Bounds from closed walks for the Hubbard model on a two-dimensional net with 8-rings and three sites per cell at n = 1

Spin-½ electrons move on an infinite two-dimensional lattice with sites A, B and C in each cell. Each cell's bonds, with the far end's cell offset in brackets, are of three types:
  α: A–B, C–A(0,1)
  β: B–C
  γ: A–A(1,1)
Coordination numbers are 4 for A, and 2 for B and C.

  H = −Σ_bonds t T_ij + Σ_sites U d_i,

with T_ij = Σ_σ (c†_iσ c_jσ + h.c.), n_i = n_i↑ + n_i↓ and d_i = n_i↑ n_i↓. Here t = 1 and U = 3. There is n = 1 electron per site, and e is the ground-state energy per site. What do closed walks prove about e and ⟨d⟩?

Bounds are rounded outwards (lower ones down, upper ones up). Gaps come from the printed bounds, as does the percentage after “at least”, which is rounded down.

The Langer–Mattis bound. The lattice is bipartite, so averaging over particle–hole conjugation makes every ⟨n_iσ⟩ = ½. Then b_iσ = (2n_i,−σ − 1)c_iσ has {b, b†} = 1 and ⟨{c, b†}⟩ = 0, so c and b obey Pauli's principle as two orbitals would. Since d = (c†b + b†c)/4 + n_σ/2, H is quadratic in them apart from U/4 per site, and a level ε of the hopping matrix gives the block [[ε, 0.375], [0.375, 0]] for each spin. Filling the negative levels gives
  e ≥ 0.75 − avg √(ε² + 0.5625),
where avg is the mean over that matrix's spectrum. The Fermi sea in a staggered magnetic field ±Δ has ⟨d_i⟩ = ¼ − m_i², m_i being its staggered shift of ⟨n_i↑⟩. With |U|m² ≥ 2Δm − Δ²/|U|,
  e ≤ 0.75 + Δ²/3 − avg √(ε² + Δ²).

At wave vector k the levels solve ε³ + (2 cos(k₁ + k₂))ε² − 3ε + 2 cos k₂ − 2 cos(k₁ + k₂) = 0. Let w count the walks of j steps to each site. Then Σw², averaged over the start, is M_2j = avg ε^2j.
  From A, by j:
    1: 1 on A(−1,−1), C(0,−1), B, A(1,1). Σw² = 4.
    2: 4 on A; 1 on A(−2,−2), C(−1,−2), B(−1,−1), B(0,−1), C, C(1,0), B(1,1), A(2,2). Σw² = 24.
    3: 7 on A(−1,−1), A(1,1); 5 on C(0,−1), B; 1 on A(−3,−3), C(−2,−3), B(−2,−2), B(−1,−2), C(−1,−1), A(0,−1), A(0,1), B(1,0), C(1,1), C(2,1), B(2,2), A(3,3). Σw² = 160.
    4: 24 on A; 10 on A(−2,−2), A(2,2); 8 on 4 sites; 6 on B(0,−1), C; 2 on 4 sites; 1 on 12 sites. Σw² = 1132.
    5: 50 on A(−1,−1), A(1,1); 30 on C(0,−1), B; 13 on A(−3,−3), A(3,3); 11 on 6 sites; 10 on 4 sites; 3 on 4 sites; 2 on 4 sites; 1 on 12 sites. Σw² = 8328.
    6: 160 on A; 85 on A(−2,−2), A(2,2); 60 on 4 sites; 41 on B(0,−1), C; 26 on 4 sites; 16 on A(−4,−4), A(4,4); 14 on 8 sites; 12 on C(0,−2), B(0,1); 4 on 4 sites; 3 on 4 sites; 2 on 4 sites; 1 on 12 sites. Σw² = 63012.
  From B (and likewise C), by j:
    1: 1 on A, C. Σw² = 2.
    2: 2 on B; 1 on A(−1,−1), C(0,−1), A(0,1), A(1,1). Σw² = 8.
    3: 5 on A; 3 on C; 1 on A(−2,−2), C(−1,−2), B(−1,−1), A(−1,0), B(0,−1), B(0,1), C(1,0), B(1,1), A(1,2), A(2,2). Σw² = 44.
    4: 8 on A(−1,−1), B, A(1,1); 6 on C(0,−1), A(0,1); 2 on C(−1,−1), C(1,1); 1 on A(−3,−3), C(−2,−3), B(−2,−2), A(−2,−1), B(−1,−2), B(−1,0), A(0,−1), C(0,1), B(1,0), B(1,2), C(2,1), B(2,2), A(2,3), A(3,3). Σw² = 286.
    5: 30 on A; 14 on C; 11 on A(−2,−2), A(2,2); 10 on 4 sites; 9 on C(−1,−2), C(1,0); 7 on B(0,−1), B(0,1); 2 on 4 sites; 1 on 16 sites. Σw² = 2030.
    6: 60 on A(−1,−1), A(1,1); 44 on B; 41 on A(0,1); 37 on C(0,−1); 20 on C(−1,−1), C(1,1); 14 on 4 sites; 13 on B(−2,−2), B(2,2); 12 on 3 sites; 11 on 4 sites; 8 on C(0,1); 3 on A(−2,−3), A(2,1); 2 on 6 sites; 1 on 16 sites. Σw² = 15146.
So M_2 = (4 + 2 × 2)/3 = 8/3, M_4 = (24 + 2 × 8)/3 = 40/3, M_6 = (160 + 2 × 44)/3 = 248/3, M_8 = (1132 + 2 × 286)/3 = 568, M_10 = 12388/3 and M_12 = 93304/3.

In x = ε², the square root has negative even derivatives and positive odd ones. So Gauss's quadrature overestimates its mean, and Radau's, with an extra node at x = 0, underestimates it.
  One Gauss node, at M_2: e ≥ 0.75 − √(8/3 + 0.5625) ≥ −1.0470.
  One Radau node, at M_4/M_2 = 5 with weight M_2²/M_4 = 8/15, and Δ = 1: 0.75 + 1/3 − (7/15) × 1 − (8/15)√(5 + 1) gives e ≤ −0.6897.
More nodes are zeros of the orthogonal polynomials P_(j+1) = εP_j − a_j P_(j−1), with a_j = 8/3, 7/3, 18/7, 44/21, 1127/528, 10485/4048. Each sum is of weight × square root, and its bound is certified from unrounded values.
  Gauss, to M_6: 7x² − 53x + 48 = 0 at 1.05176 and 6.51967; 0.70466 × 1.27054 + 0.29534 × 2.66123 ≈ 1.68127, so e ≥ −0.9313.
  Radau, to M_8, Δ = 0.92: 3x² − 29x + 52 = 0 at 2.37818 and 7.28849; 0.28205 × 0.92000 + 0.52259 × 1.79571 + 0.19536 × 2.85217 ≈ 1.75511, so e ≤ −0.7229.
  Gauss, to M_10: 176x³ − 2077x² + 5895x − 2576 = 0 at 0.53231, 3.57266 and 7.69616; 0.49489 × 1.04633 + 0.35994 × 2.03351 + 0.14517 × 2.87379 ≈ 1.66695, so e ≥ −0.9170.
  Radau, to M_12, Δ = 0.89: 92x³ − 1324x² + 5385x − 5477 = 0 at 1.53395, 4.84192 and 8.01544; 0.21271 × 0.89000 + 0.44784 × 1.52514 + 0.23354 × 2.37361 + 0.10591 × 2.96775 ≈ 1.74098, so e ≤ −0.7269.
Walks of 16 steps give −0.9139 ≤ e ≤ −0.7277, and of 24 or 32 steps give −0.9129 ≤ e ≤ −0.7279, in <0.1 s. By Radau's rule the lower formula is at most −0.9128.

Anderson's bound instead spreads one cell of H − μN over equivalent terms of an operator h on the sites A00 B10 C10 A11 B11 A22, numbered from 1, and takes its lowest level over all particle numbers. Sites are named by position, so B10 is site B of cell (1,0). The best weights, at μ = 1.5, round to
  h = −1.4 T_34 − 0.6 T_45 − T_23 − (T_14 + T_46)/2 + 3 d_4 + 1.14 d_2 + 4.76 d_3 + 0.1 d_5 − 1.5 n_4 − 0.57 n_2 − 2.38 n_3 − 0.05 n_5.
With 0, 1, 2, … electrons the lowest levels are about 0.00, −3.70, −6.17, −6.92, −7.435, −7.452, −7.452, −7.452, −7.435, −6.92, −6.17, −3.70, 0.00. The proved minimum gives e ≥ [−7.4523 + 1.5 × 3]/3 = −0.9841.
Below, U varies, and the best bounds' gap is relative to |upper bound|.
U | Langer–Mattis | cluster | upper bound | gap
0.75 | −1.2492 | −1.4089 | −1.2163 | 2.7%
1.5 | −1.1166 | −1.2496 | −1.0354 | 7.8%
3 | −0.9129 | −0.9841 | −0.7279 | 25%
6 | −0.6516 | −0.6296 | −0.4187 | 50%
12 | −0.3974 | −0.3255 | −0.2187 | 49%
The cluster is better at U = 6 and 12. At large U the two formulas tend to −(16/3)/|U| and −(8/3)/|U|.

At U = 3, a Hartree–Fock state in a doubled cell (local spins up to 0.32, hardly any net spin) improves the upper bound to −0.7312, so at least 1% of the gap between the two 32-step bounds lies on the upper side. Thus −0.9129 ≤ e ≤ −0.7312. The lower bound comes from walks of 32 steps, by a separate certificate that is not shown. Since e is concave in U with slope ⟨d⟩, the chord to U = 12 gives ⟨d⟩ ≥ (−0.3255 + 0.7312)/9 ≥ 0.045, and that to U = 0 gives ⟨d⟩ ≤ (−0.7312 + 1.4151)/3 ≤ 0.228. The bound −1.4151 at U = 0 is from the same Gauss rule. Uncertified, the lower formula's slope is 0.115, and the best trial state has 0.162.